Temple and Lehmann bounds for a charge screened by a Gaussian cloud in the s wave

In the continuum in three dimensions, H = −½∇² + V(r) in atomic units, with V(r) = −erfc(0.005r)/r. Bound the lowest level E with ℓ = 0, using N-term polynomials in r times r e^(−r) or in r² times r e^(−0.3r²) as reduced radial functions. Errors are relative to the binding energy.

Bounds are rounded outwards (lower ones down, upper ones up). Errors and the gap come from the printed numbers; errors marked "under" are worst cases, rounded up.

Temple's bound, E ≥ ⟨H⟩ − σ²/(ρ − ⟨H⟩) with σ² = ⟨H²⟩ − ⟨H⟩², follows from (H − E)(H − ρ) ≥ 0. It needs a ρ above ⟨H⟩ and no higher than the rest of this sector's spectrum. Interval arithmetic shows V ≥ −1/r. That Coulomb potential, a constant plus ½[−b/r] with b = 2, adds ½[−b²/(2n + 2)²] to that constant for n nodes. It therefore has its second level at ½[−(2/4)²] ≈ −0.1250, so take ρ = −0.125. For reference, node counting gives −0.494358246 < E < −0.494358245. The tables give the N-term Ritz upper bound, that state's variance and Temple bound, and Lehmann's lower bound. Brackets give errors from the middle of the node count's interval.

For u = r e^(−r), Hu/u = 1/r − 0.5 − erfc(0.005r)/r. ⟨1/r⟩ = 1 and ⟨erfc(0.005r)/r⟩ ≈ 0.9943582452, so ⟨H⟩ ≈ −0.4943582452. The square is 1/r² − 1/r + 0.25 − 2 erfc(0.005r)/r² + erfc(0.005r)/r + erfc²(0.005r)/r², so ⟨H²⟩ ≈ 2.0000000 − 1.0000000 + 0.2500000 − 3.9887163 + 0.9943582 + 1.9887482 ≈ 0.2443901 and σ² ≈ 2.9833×10⁻¹⁴, from unrounded values. Temple subtracts (2.9833×10⁻¹⁴)/0.36936 ≈ 8.077×10⁻¹⁴.
With u normalized and ru added, the matrices of 1, H and H² are S ≈ [[1, 1.5], [1.5, 3]], H ≈ [[−0.494358, −0.741538], [−0.741538, −0.983075]] and G ≈ [[0.24439, 0.366585], [0.366585, 1.23881]]. From the unrounded entries, Ritz's equation is λ² + 0.3220501058λ − 0.08518194944 ≈ 0. Lehmann's bound, the best Temple bound in the span, is the root below ρ of det(G − ρH − λ(H − ρS)), here λ² − 2.6677407982λ − 1.5632097343 ≈ 0.
N | Ritz | its σ² | its Temple bound | Lehmann
1 | −0.4943582452 (under 2×10⁻⁷%) | 2.98×10⁻¹⁴ | −0.4943582453 (under 2×10⁻⁷%) | −0.4943582453 (under 2×10⁻⁷%)
2 | −0.4943582452 (under 2×10⁻⁷%) | 6.96×10⁻¹⁴ | −0.4943582453 (under 2×10⁻⁷%) | −0.4943582453 (under 2×10⁻⁷%)
3 | −0.4943582452 (under 2×10⁻⁷%) | 9.94×10⁻¹⁵ | −0.4943582453 (under 2×10⁻⁷%) | −0.4943582453 (under 2×10⁻⁷%)
At N = 3, the Ritz state's innermost 1% of probability carries 78% of σ², and its outermost 1% carries 4%.

For u = r e^(−0.3r²), Hu/u = 0.9 − 0.18r² − erfc(0.005r)/r. ⟨r²⟩ = 5/2 = 2.5 and ⟨erfc(0.005r)/r⟩ ≈ 0.868397, so ⟨H⟩ ≈ −0.418397. The square is 0.81 − 0.324r² + 0.0324r⁴ − 1.8 erfc(0.005r)/r + 0.36r erfc(0.005r) + erfc²(0.005r)/r², so ⟨H²⟩ ≈ 0.810000 − 0.810000 + 0.337500 − 1.563115 + 0.519346 + 1.190169 ≈ 0.48390 and σ² ≈ 0.30884. Temple subtracts 0.30884/0.29340 ≈ 1.053.
Adding r²u gives S ≈ [[1, 2.5], [2.5, 10.4167]], H ≈ [[−0.418397, −1.06763], [−1.06763, −1.3595]] and G ≈ [[0.483901, 0.706624], [0.706624, 3.08649]]. From the unrounded entries, Ritz's equation is λ² + 0.0911210λ − 0.137044 ≈ 0. Lehmann's is λ² − 0.0268494λ − 1.68109 ≈ 0.
N | Ritz | its σ² | its Temple bound | Lehmann
1 | −0.418 (15%) | 0.3088 | −1.472 (198%) | −1.472 (198%)
2 | −0.4185 (15%) | 0.3017 | −1.447 (193%) | −1.284 (160%)
3 | −0.462 (6.5%) | 0.283 | −1.302 (163%) | −0.993 (101%)
4 | −0.46405 (6.1%) | 0.2936 | −1.330 (169%) | −0.945 (91%)
6 | −0.476 (3.7%) | 0.2904 | −1.304 (164%) | −0.818 (65%)
8 | −0.481 (2.7%) | 0.2848 | −1.281 (159%) | −0.743 (50%)
At N = 8 (1.7 s), the Ritz state's innermost 1% of probability carries 82% of σ², and its outermost 1% carries 1%.

With ρ = −0.125, the tables give at best −0.4943582453 ≤ E ≤ −0.4943582452, a gap of 2.0×10⁻⁸%.